CO¹³⁺ at a bond length of 1, lowest π state: finding a lower bound with a short, complete proof

An electron moves around two fixed nuclei on the z axis: A, of charge 8, at z = −0.5, and B, of charge 6, at z = 0.5. Its distances are a from A and b from B. E is the lowest level with angular momentum 1 about the z axis. In atomic units, without the constant Coulomb energy between A and B,
  H = −∇²/2 + V, with V = −8/a − 6/b.
A large variational calculation gives a computed E, which guides the searches but is not used in the proofs. The task is to prove a lower bound without a basis set, and to find an upper bound.

Use the prolate spheroidal coordinates λ = a + b and μ = a − b, and let p = λ² − μ², so that λ ≥ 1, −1 ≤ μ ≤ 1 and V = 4μ/p − 28λ/p. The lowest state is unique and has no nodes beyond those that its symmetry forces, so it is χ times a function of λ and μ, where χ = x + iy. As ∇²χ = 0, ∇²(χf) = χΔf, where Δf = ∇²f + 2∇χ·∇f/χ. Then
  |∇λ|² = 4(λ² − 1)/p, |∇μ|² = 4(1 − μ²)/p, ∇λ·∇μ = 0, Δλ = 16λ/p, Δμ = −16μ/p.

The local energy of φ = χ exp(−S) is
  W = Hφ/φ = V + ΔS/2 − |∇S|²/2.
For any state ψ of this form, integration by parts gives ⟨ψ|H − W|ψ⟩ = ∫|∇ψ − ψ∇φ/φ|²/2 ≥ 0, so E ≥ inf W (Barta's inequality). Here S must be finite inside the region. It may have cusps, but no kink across a surface, which would add a delta function to W. To be checked by hand, the proof must be short, so allow at most 20 terms in the numerator of W minus a constant, as one fraction in λ and μ. Limits are for ε → 0⁺. Proved bounds are rounded outwards, the window comes from the printed bounds, and its percentage is rounded up.

A beam search adds simple terms to S one at a time, within that limit, with constants sized from the variational calculation. At each step it keeps up to three forms of S, judged by their gap to the computed E and the length of the numerator, and in all it tries about 130. The steps below retrace the winning form, and show in hindsight that all but the last fall short of the final bound. Each new term is compared with others that are picked afterwards, from those that do clearly worse, or from the best few of those that are too long for the search.

Start with S = αλ + βμ, for which
  W = −2α²(λ² − 1)/p − 2β²(1 − μ²)/p + 4(2α − 7)λ/p + 4(1 − 2β)μ/p.
A search over simple configurations finds a few that bound inf W from above.
  At λ = 1 + ε, μ = −1 (at A), εW tends to C₁ = 4α + 4β − 16, which must not be negative.
  At λ = 1.5, μ = 1 (on the axis, 0.25 from B), W is W₁ = −2α² + 48α/5 − 32β/5 − 152/5.
So inf W ≤ W₁ + 8C₁/5 = −2α² + 16α − 56 = −24 − 2(α − 4)². Whatever the coefficients, that is at most −24.

Some candidates for a term γf, with all the coefficients optimized (computed):
  f | terms in the numerator | best γ | inf W
  μ²/(0.5 + μ²) | 21 | −1.5 | −18.2
  ln(0.5 + μ²) | 13 | −0.78 | −15.4
  ln(2 + μ) | 11 | 5.0 | −15.4
  μ² | 7 | −0.68 | −14.5
  μ²/(3 + λ) | 24 | −3.2 | −14.6
Another candidate within the limit, 1/(4 − μ), does better at this step. But the winning form has f = μ², for which Δf = 8(1 − 5μ²)/p, so that S = αλ + βμ + γμ² and
  W = 4γ(1 − μ²)/p − 2α²(λ² − 1)/p + 4(2α − 7)λ/p + 4(1 − 2β)μ/p − 16γμ²/p − 2(1 − μ²)(β + 2γμ)²/p.
A search over simple configurations finds a few that bound inf W from above.
  At λ = 1.5, μ = −0.5 (0.50 from A), W is W₁ = −5α²/4 − 3β²/4 + 3βγ/2 − 3γ²/4 + 6α + 2β − γ/2 − 22.
  At λ = 1.5, μ = 1 (on the axis, 0.25 from B), W is W₂ = −2α² + 48α/5 − 32β/5 − 64γ/5 − 152/5.
So inf W ≤ 64W₁/69 + 5W₂/69 = −30α²/23 − 16β²/23 + 32βγ/23 − 16γ²/23 + 144α/23 + 32β/23 − 32γ/23 − 520/23 = −72/5 − 6(5α − 12)²/115 − 16(β − γ − 1)²/23. Whatever the coefficients, that is at most −14.4.

Some candidates for a term δf, with all the coefficients optimized (computed):
  f | terms in the numerator | best δ | inf W
  ln(5 + λ − μ) | 21 | −1.6 | −14.49
  λ/(2 + λ) | 27 | −1.3 | −14.35
  λμ | 11 | no gain (meaning under about 1% of what is left to gain)
  1/(2 − μ) | 19 | −2.6 | −14.31
  μ⁴ | 10 | 0.11 | −14.45
  μ³ | 9 | −0.16 | −14.17
  μ/λ | 15 | −0.14 | −14.49
The winning form has f = μ³, for which Δf = 24(μ − 3μ³)/p, so that S = αλ + βμ + γμ² + δμ³ and
  W = 4γ(1 − μ²)/p − 2α²(λ² − 1)/p + 4(2α − 7)λ/p + 4(1 − 2β)μ/p + 12δμ(1 − μ²)/p − 16γμ²/p − 24δμ³/p − 2(1 − μ²)(β + 2γμ + 3δμ²)²/p.
A search over simple configurations finds a few that bound inf W from above.
  At λ = 1.5, μ = −0.5 (0.50 from A), W is W₁ = −5α²/4 − 3β²/4 + 3βγ/2 − 9βδ/8 − 3γ²/4 + 9γδ/8 − 27δ²/64 + 6α + 2β − γ/2 − 3δ/4 − 22.
  At λ = 1.5, μ = 0.5 (0.50 from B), W is W₂ = −5α²/4 − 3β²/4 − 3βγ/2 − 9βδ/8 − 3γ²/4 − 9γδ/8 − 27δ²/64 + 6α − 2β − γ/2 + 3δ/4 − 20.
  At λ = 1.5, μ = −1 (on the axis, 0.25 from A), W is W₃ = −2α² + 48α/5 + 32β/5 − 64γ/5 + 96δ/5 − 184/5.
So inf W ≤ 77W₁/100 + 13W₂/100 + W₃/10 = −53α²/40 − 27β²/40 + 24βγ/25 − 81βδ/80 − 27γ²/40 + 18γδ/25 − 243δ²/640 + 159α/25 + 48β/25 − 173γ/100 + 36δ/25 − 1161/50, which is concave. Whatever the coefficients, that is at most −14.12.

Some candidates for a term ηf, with all the coefficients optimized (computed):
  f | terms in the numerator | best η | inf W
  ln(λ² + μ²) | 31 | −0.097 | −14.106
  μ⁵ | 12 | 0.011 | −14.163
  λμ² | 16 | no gain
  ln(1.3 + μ) | 15 | 0.026 | −14.165
  ln(λ) | 11 | −0.25 | −14.030
  ln(0.2 + μ²) | 17 | −0.012 | −14.154
  ln(5 + λ² − μ²) | 34 | 0.70 | −14.111
  λ² | 11 | no gain
Another candidate within the limit, ln(1 + λ), does better at this step. But the winning form has f = ln(λ), for which Δf = 4(1/λ² + 3)/p, so that S = αλ + βμ + γμ² + δμ³ + η ln(λ) and
  W = −2η(λ² − 1)/(λ²p) + 4γ(1 − μ²)/p + 8η/p + 4(2α − 7)λ/p + 4(1 − 2β)μ/p + 12δμ(1 − μ²)/p − 16γμ²/p − 24δμ³/p − 2(η/λ + α)²(λ² − 1)/p − 2(1 − μ²)(β + 2γμ + 3δμ²)²/p.
A search over simple configurations finds a few that bound inf W from above.
  At λ = 1.5, μ = −0.5 (0.50 from A), W is W₁ = −5α²/4 − 5αη/3 − 3β²/4 + 3βγ/2 − 9βδ/8 − 3γ²/4 + 9γδ/8 − 27δ²/64 − 5η²/9 + 6α + 2β − γ/2 − 3δ/4 + 31η/9 − 22.
  At λ = 1, μ = −0.5 (between A and B, 0.25 from A), W is W₂ = −2β² + 4βγ − 3βδ − 2γ² + 3γδ − 9δ²/8 + 32α/3 + 16β/3 − 4γ/3 − 2δ + 32η/3 − 40.
  At λ = 1, μ = 0.5 (between A and B, 0.25 from B), W is W₃ = −2β² − 4βγ − 3βδ − 2γ² − 3γδ − 9δ²/8 + 32α/3 − 16β/3 − 4γ/3 + 2δ + 32η/3 − 104/3.
  At λ = 2, μ = 0.5 (0.75 from B), W is W₄ = −8α²/5 − 8αη/5 − 2β²/5 − 4βγ/5 − 3βδ/5 − 2γ²/5 − 3γδ/5 − 9δ²/40 − 2η²/5 + 64α/15 − 16β/15 − 4γ/15 + 2δ/5 + 26η/15 − 72/5.
  At λ = 2, μ = −1 (on the axis, 0.50 from A), W is W₅ = −2α² − 2αη − η²/2 + 16α/3 + 8β/3 − 16γ/3 + 8δ + 13η/6 − 20.
So inf W ≤ 904W₁/1375 + W₂/50 + 7W₃/100 + 7W₄/100 + 251W₅/1375 = −1786α²/1375 − 6488αη/4125 − 964β²/1375 + 1004βγ/1375 − 1446βδ/1375 − 964γ²/1375 + 753γδ/1375 − 2169δ²/5500 − 5996η²/12375 + 5096α/825 + 2008β/1375 − 5944γ/4125 + 1506δ/1375 + 1852η/495 − 92192/4125, which is concave. Whatever the coefficients, that is at most −14.018.

Some candidates for a term ζf, with all the coefficients optimized (computed):
  f | terms in the numerator | best ζ | inf W
  ln(0.2 + μ²) | 23 | −0.012 | −14.012
  1/(1.3 + μ) | 31 | −0.0046 | −14.023
  1/λ | 13 | −0.14 | −14.007
  μ⁵ | 14 | 0.010 | −14.022
The winning form has f = 1/λ, for which Δf = −8(1/λ³ + 1/λ)/p, so that S = αλ + βμ + γμ² + δμ³ + η ln(λ) + ζ/λ.
The optimum has α ≈ 2.61, β ≈ 0.797, γ ≈ −0.702, δ ≈ −0.159, η ≈ −0.476 and ζ ≈ −0.143. To leave room to round the coefficients, aim for E ≥ −14.01. No short proof of that is found, so settle for E ≥ −14.017. The best bound proved along the way is E ≥ −14.01, with S = 523λ/200 + 319μ/400 − 281μ²/400 − 4μ³/25 − 12 ln(λ)/25 − 29/(200λ), but its proof is not short enough to check by hand.

Round the coefficients to fractions one at a time, optimizing the rest again. Repeat with larger denominators, and keep the shortest proof found. With S = 2.615λ + 0.7925μ − 0.705μ² − 0.16μ³ − 0.48 ln(λ) − 0.145/λ,
  p(V + 14.017) = 14.017λ² − 28λ + 4μ − 14.017μ²
  pΔS/2 = 0.58/λ³ − 0.96/λ² + 0.58/λ − 2.88 + 20.92λ − 2.82 − 8.26μ + 14.1μ² + 5.76μ³
  p|∇S|²/2 = 2(0.145/λ² − 0.48/λ + 2.615)²(λ² − 1) + 2(1 − μ²)(0.7925 − 1.41μ − 0.48μ²)²
The variables separate, as p(W + 14.017) = F + G with
  F = 0.04205/λ⁴ + 0.3016/λ³ + 0.97545/λ² − 4.1624/λ + 8.81895 − 2.0592λ + 0.34055λ²
  G = −2.82 − 4.26μ + 0.083μ² + 5.76μ³ − 2(1 − μ²)(0.7925 − 1.41μ − 0.48μ²)²
Numerically, F is lowest near λ = 1.17, at 4.2416, and G near μ = −1.00, at −4.2370. As p > 0, it is enough to prove F ≥ 4.24 and G ≥ −4.24.
Clearing the denominators of F,
  N = 20000λ⁴(F − 4.24) = 841 + 6032λ + 19509λ² − 83248λ³ + 91579λ⁴ − 41184λ⁵ + 6811λ⁶
Put λ = 1 + w, with w ≥ 0. Then
  N = 340 − 3432w + 9564w² + 7448w³ − 12176w⁴ − 318w⁵ + 6811w⁶
Rounding each coefficient down gives N ≥ 20Q, where
  Q = 17 − 175w + 475w² + 370w³ − 650w⁴ − 16w⁵ + 340w⁶
    Its terms come closest to cancelling near w = 0.18, so try simple squares, including some that are small there, and choose among them by linear programming:
    = 2w³(1 − w)²(250 + 129w) + 29(1 − 5w)²/2 + (1 − 6w)²/3 + 13(1 − 6w + 5w²)²/6 + 5w²/6 + 227w⁴/6 + 82w⁶
Clearing the denominators of G,
  M = 80000(4.24 + G) = 13111 + 16776μ − 89239μ² − 113352μ³ + 159504μ⁴ + 216576μ⁵ + 36864μ⁶
Put μ = 1 − 2v, with 0 ≤ v ≤ 1. Then
  M = 240240 − 2880644v + 12985796v² − 27421632v³ + 28725504v⁴ − 14008320v⁵ + 2359296v⁶
    = 17786(1 − v)(3 − 16v + 16v²)² + 8890(1 − v)²(3 − 16v + 16v²)² + 220v²(3 − 4v)² + 2v(1 − v)³(1441 + 12130v + 15000v³)/3 + 2(1 − v)⁴(231 + 140084v² + 14975v³)/3 + 2 + 4v/3 + 50v⁷/3
In the final forms, every term is a product of squares and of factors that are nonnegative in the allowed ranges, so W ≥ −14.017 everywhere, and E ≥ −14.017.

For an upper bound, try ψ = χP exp(−S), with S = αλ and P a polynomial. With the parameters optimized (computed), a constant polynomial gives −13.3104. Add up to three more terms, one at a time, for as long as each closes at least 5% of the gap to the computed E and leaves the working short.
For the first of them, 10 candidates are tried. The best, and a few of those that do clearly worse, would give:
  μ³: −13.4448
  λ: −13.3130
  μ²: −13.5495
  μ: −13.5917
Keep μ.
The other nine are tried for the next term, and are listed in the same way:
  μ²: −13.9245
  λ³: −13.5930
  μ⁴: −13.8551
Keep μ².
The other eight are tried for the next term, and are listed in the same way:
  λμ: −13.9245
  μ³: −13.9595
  λ²: −13.9250
  λ³: −13.9254
Keep μ³.

Take S = 19λ/8 and P = 7 − 6μ + 9μ² − 4μ³. By the variational principle E ≤ ⟨WP² + |∇P|²/2⟩/⟨P²⟩, where ⟨X⟩ is the mean of X with weight |χ|² exp(−2S). Here
  W = V + ΔS/2 − |∇S|²/2 = (361 − 288λ + 128μ − 361λ²)/(32p)
  P² = 49 − 84μ + 162μ² − 164μ³ + 129μ⁴ − 72μ⁵ + 16μ⁶
  |∇P|²/2 = 72(1 − 6μ + 12μ² − 6μ³ − 9μ⁴ + 12μ⁵ − 4μ⁶)/p
The volume element times |χ|² is proportional to (1 − μ²)(λ² − 1)(λ² − μ²), with μ from −1 to 1 and λ from 1 to ∞. Every integrand is then a polynomial times exp(−kλ), and the integrals Aₙ of λⁿ exp(−kλ) obey Aₙ = A₀ + nAₙ₋₁/k.
With the exact means, ⟨P²⟩ ≈ 87.46341 and ⟨WP² + |∇P|²/2⟩ ≈ −1220.918, which proves E ≤ −13.9591.

Together, −14.017 ≤ E ≤ −13.9591, a window of 0.0579. The continuum for this symmetry starts at 0, so the state is bound, and the window is at most 0.42% of its binding energy.